Fermions at fillings 3/8, 3/7 and 3/5 of the lowest Landau level, with V₁ = 1 and V₇ = 0.2

Spin-polarized fermions on the infinite plane are confined to the lowest Landau level, with ν particles per flux quantum. A pair with relative angular momentum m costs Vₘ, with V₁ = 1 and V₇ = 0.2, and all others zero. We bound e, the least energy per particle, in this projected model.

Bounds are rounded outwards: lower ones down, and upper ones (the trial states' energies) up. Gaps and percentages come from the printed numbers.

The guiding centres Rⱼ have a structure factor s = ⟨|Σⱼ exp(ik·Rⱼ)|²⟩/N ≥ 0, averaged over angles and without the mean density's peak. Write x = k² and [f] = ∫s f exp(−x/2) dx. A particle has on average aₘ = 2ν − 2(−1)ᵐ + [Lₘ] ≥ 0 partners of relative angular momentum m, with Laguerre's Lₘ(x). The statistics make aₘ = 0 for even m. Pairs of holes can't be negative in number either, so aₘ ≥ 8 − 4/ν for odd m. With U = L₁ + 0.2L₇ = 6/5 − (12/5)x + (21/10)x² − (7/6)x³ + (7/24)x⁴ − (7/200)x⁵ + (7/3600)x⁶ − (1/25200)x⁷, e = ½ΣVₘaₘ = 1.2ν + 1.2 + [U]/2. Since s ≥ 0, any W ≤ U has [W] ≤ [U]. A certificate is a W whose moment the constraints bound from below. Interval arithmetic proves each inequality for all x > 0.

Those are the pair constraints. For three-fermion operators O, ⟨O†O + OO†⟩ ≥ 0 gives matrix conditions on the same unknowns. T2 is for a pair with odd m and a hole with angular momentum j about it, up to some m + j. Its diagonal is aₘ/4 + [ψ] ≥ 1, where ψ = 2(i!/(i + l)!) xˡ Lᵢ⁽ˡ⁾(x)² exp(−x/2), i = min(m, j) and l = |m − j|. T1 is for three particles, up to some total angular momentum, and starts with 3a₁ + a₃ ≥ 16 − 16/(3ν).

ν = 3/8. No short certificate was found that gains much.

ν = 3/7. No short certificate was found that gains much.

ν = 3/5. Take W = U.

So [W] = −2.24 + (a₁ − 4/3) + 0.2(a₇ − 4/3), and e ≥ 1.92 − 1.12 = 0.8.

Upper bounds come from Hartree–Fock states. Uniform occupation gives 2νΣVₘ, and each density wave adds its direct energy less its exchange. Laughlin's 1/p state has aₘ = 0 for m < p, so its energy is at most the largest that the constraints then allow. Six crystals that converged poorly are left out.

State | ν = 3/8 | ν = 3/7 | ν = 3/5
uniform occupation | 0.900 | 1.029 | 1.440
stripes | 0.448 (period 3.5) | 0.588 (period 3.5) | 1.141 (period 3.5)
triangular Wigner crystal | 0.364 | 0.497 | 1.081 (of holes)
triangular crystal of 2-particle bubbles | 0.733 | 0.827 | 1.318 (of holes)
domains of Laughlin's 1/3 and 2/3 | 0.706 | 0.917 | 1.341

Optimized lower bounds follow, first from the pair constraints up to a given m, and last with one group of them left out.

Constraints | ν = 3/8 | ν = 3/7 | ν = 3/5 | Time
m ≤ 7 | 0 | 0 | 0.800 | 0.01 s
m ≤ 11 | 0 | 0 | 0.800 | 0.02 s
m ≤ 15 | 0 | 0 | 0.800 | 0.03 s
m ≤ 19 | 0 | 0 | 0.800 | 0.03 s
pairs and T1 to 15 | 0 | 0.008 | 0.800 | 0.1 s
pairs and T2 to 4 | 0 | 0 | 0.800 | 0.04 s
pairs and T2 to 10 | 0 | 0.137 | 0.816 | 0.5 s
pairs and T1 to 15 and T2 to 16 | 0 | 0.177 | 0.844 | 1.2 s
m ≤ 19 without aₘ ≥ 0 | −0.524 | −0.273 | 0.799 | –
m ≤ 19 without hole pairs | – | – | 0.531 | –

With gaps relative to the best trial energy:
At ν = 3/8, 0 ≤ e ≤ 0.364 (100%); these constraints give only the trivial lower bound.
At ν = 3/7, 0.177 ≤ e ≤ 0.497 (64%); T1 and T2 close 36% of the gap that pairs leave.
At ν = 3/5, 0.844 ≤ e ≤ 1.081 (22%); T1 and T2 close 16% of the gap that pairs leave.

The first amplitudes at the relaxations' optima are uncertified. They're left out for ν = 3/8 and ν = 3/7.

m | 1 | 3 | 5 | 7
ν = 3/5: aₘ with pair constraints | 1.33 | 3.26 | 2.91 | 1.33
with T1 and T2 | 1.38 | 3.40 | 2.40 | 1.53
in the best trial state | 1.72 | 2.68 | 2.74 | 2.19